Critical couplings of the well r(1 + r)e^(−r), from Birman–Schwinger traces

In the continuum in three dimensions, H = −∇² − g v(r) (ħ = 1, mass ½), with v(r) = r(1 + r)e^(−r). Bound states with ℓ = 0 appear at couplings g₁ < g₂ < …. Bound the first two from the sums Tₙ = Σⱼ gⱼ⁻ⁿ, then repeat for v multiplied by e^(−r) and for v multiplied by r.

Bounds are rounded outwards (lower ones down, upper ones up). Percentages come from the printed numbers.

At zero energy the reduced radial function obeys f″ = −g v f. Starting from f(∞) = 1, it is regular when the Jost function D(g) = f(0) vanishes. In f = Σ(−g)ⁿfₙ, with f₀ = 1, each fₙ₊₁ is v fₙ integrated twice from infinity. With D = Σ(−g)ⁿdₙ:

v f₀ = (r + r²)e^(−r)
f₁ = (8 + 5r + r²)e^(−r)
d₁ = 8
v f₁ = (8r + 13r² + 6r³ + r⁴)e^(−2r)
f₂ = (53/4 + 73r/4 + 10r² + 5r³/2 + r⁴/4)e^(−2r)
d₂ = 53/4 = 13.25
v f₂ = (53r/4 + 63r²/2 + 113r³/4 + 25r⁴/2 + 11r⁵/4 + r⁶/4)e^(−3r)
f₃ = (13501/1458 + 19549r/972 + 56r²/3 + 3037r³/324 + 145r⁴/54 + 5r⁵/12 + r⁶/36)e^(−3r)
d₃ = 13501/1458 ≈ 9.259945
v f₃ = (13501r/1458 + 85649r²/2916 + 37693r³/972 + 9085r⁴/324 + 3907r⁵/324 + 335r⁶/108 + 4r⁷/9 + r⁸/36)e^(−4r)
f₄ = (84911513/23887872 + 1983367r/186624 + 42023975r²/2985984 + 1335359r³/124416 + 427055r⁴/82944 + 8245r⁵/5184 + 1069r⁶/3456 + 5r⁷/144 + r⁸/576)e^(−4r)
d₄ = 84911513/23887872 ≈ 3.554587
d₅ ≈ 0.8615589

Decimals are shown rounded, and later steps use unrounded values. D is the determinant Π(1 − g/gⱼ) of a positive kernel, so T₁ = d₁, T₂ = d₁T₁ − 2d₂, and so on by Newton's identities:

T₂ = 64 − 53/2 = 75/2 = 37.5
T₃ = 300 − 106 + 13501/486 = 107785/486 ≈ 221.7798
T₄ = 431140/243 − 3975/8 + 54004/729 − 84911513/5971968 = 887318255/663552 ≈ 1337.225
T₅ ≈ 8082.335

Positivity means Tₙ^(−1/n) < g₁ < Tₙ₋₁/Tₙ. By Bonferroni's inequalities, the first zero of D cut off at order n is a lower bound for odd n and an upper one for even n. A validated node count gives 0.165385824 < g₁ < 0.165385825, and brackets give each printed bound's relative error, from the middle of that interval.

n | Tₙ^(−1/n) | Tₙ₋₁/Tₙ | zero at order n
1 | 0.125 (24%) | none | 0.125 (24%)
2 | 0.1632 (1.3%) | 0.214 (29%) | 0.177 (7.0%)
3 | 0.16520 (0.11%) | 0.1691 (2.2%) | 0.16480 (0.35%)
4 | 0.165367 (0.011%) | 0.16586 (0.29%) | 0.165410 (0.015%)
5 | 0.1653836 (0.0013%) | 0.165451 (0.039%) | 0.16538515 (0.00041%)

Four traces also define a 2×2 Ritz problem, (T₁ − gT₂)(T₃ − gT₄) = (T₂ − gT₃)², or g² − 2.481201g + 0.3834660 = 0. Its roots G₁ ≈ 0.165601 and G₂ ≈ 2.3156 give g₁ ≤ 0.16561, 2.1 times closer than T₃/T₄, and g₂ ≤ 2.32. Taking G₂⁻⁴ ≈ 0.0348 out of T₄ raises that trace's bound from 0.1653670 to g₁ ≥ 0.1653680, which removes 5.3% of its error. Taking G₁⁻² ≈ 36.465 out of T₂ gives g₂ ≥ 0.98, which is 14% below the node count's g₂ ≈ 1.1389.

For v multiplied by e^(−r):
v f₀ = (r + r²)e^(−2r)
f₁ = (5/8 + 3r/4 + r²/4)e^(−2r)
d₁ = 5/8 = 0.625
v f₁ = (5r/8 + 11r²/8 + r³ + r⁴/4)e^(−4r)
f₂ = (169/2048 + 7r/32 + 55r²/256 + 3r³/32 + r⁴/64)e^(−4r)
d₂ = 169/2048 ≈ 0.08251953
v f₂ = (169r/2048 + 617r²/2048 + 111r³/256 + 79r⁴/256 + 7r⁵/64 + r⁶/64)e^(−6r)
f₃ = (55169/11943936 + 38521r/1990656 + 7291r²/221184 + 2447r³/82944 + 407r⁴/27648 + r⁵/256 + r⁶/2304)e^(−6r)
d₃ = 55169/11943936 ≈ 0.004618997
d₄ ≈ 0.0001422946
T₂ = 25/64 − 169/1024 = 231/1024 ≈ 0.2255859
T₃ = 1155/8192 − 845/16384 + 55169/3981312 = 102791/995328 ≈ 0.1032735
T₄ ≈ 0.064545934 − 0.018615246 + 0.002886873 − 0.000569178 ≈ 0.04824838
Then g² − 31.35287g + 62.43389 = 0, so 2.13369 ≤ g₁ ≤ 2.1370 and, from T₂, 12.3 ≤ g₂ ≤ 29.3.

For v multiplied by r:
v f₀ = (r² + r³)e^(−r)
f₁ = (30 + 22r + 7r² + r³)e^(−r)
d₁ = 30
v f₁ = (30r² + 52r³ + 29r⁴ + 8r⁵ + r⁶)e^(−2r)
f₂ = (2709/16 + 1077r/4 + 1599r²/8 + 87r³ + 183r⁴/8 + 7r⁵/2 + r⁶/4)e^(−2r)
d₂ = 2709/16 = 169.3125
v f₂ = (2709r²/16 + 7017r³/16 + 3753r⁴/8 + 2295r⁵/8 + 879r⁶/8 + 211r⁷/8 + 15r⁸/4 + r⁹/4)e^(−3r)
f₃ = (2298515/5832 + 5704447r/5832 + 4513349r²/3888 + 369139r³/432 + 275537r⁴/648 + 31895r⁵/216 + 2573r⁶/72 + 419r⁷/72 + 7r⁸/12 + r⁹/36)e^(−3r)
d₃ = 2298515/5832 ≈ 394.1212
d₄ ≈ 498.8172
T₂ = 900 − 2709/8 = 4491/8 = 561.375
T₃ = 67365/4 − 40635/8 + 2298515/1944 = 3145450/243 ≈ 12944.24
T₄ = 31454500/81 − 12166119/128 + 11492575/972 − 127100597503/63700992 ≈ 303107.7
Then g² − 0.7015406g + 0.02810728 = 0, so 0.0426189 ≤ g₁ ≤ 0.042660 and, from T₂, 0.290 ≤ g₂ ≤ 0.659.

In these two cases node counts give g₁ ≈ 2.13395 and 0.0426217, and g₂ ≈ 14.290 and 0.33272, so g₂/g₁ goes from 6.89 to 6.70 and 7.81. Bargmann's 1/T₁ now falls short of g₁ by 25% and 22%, and T₂^(−1/2) by 1.3% and 0.98%.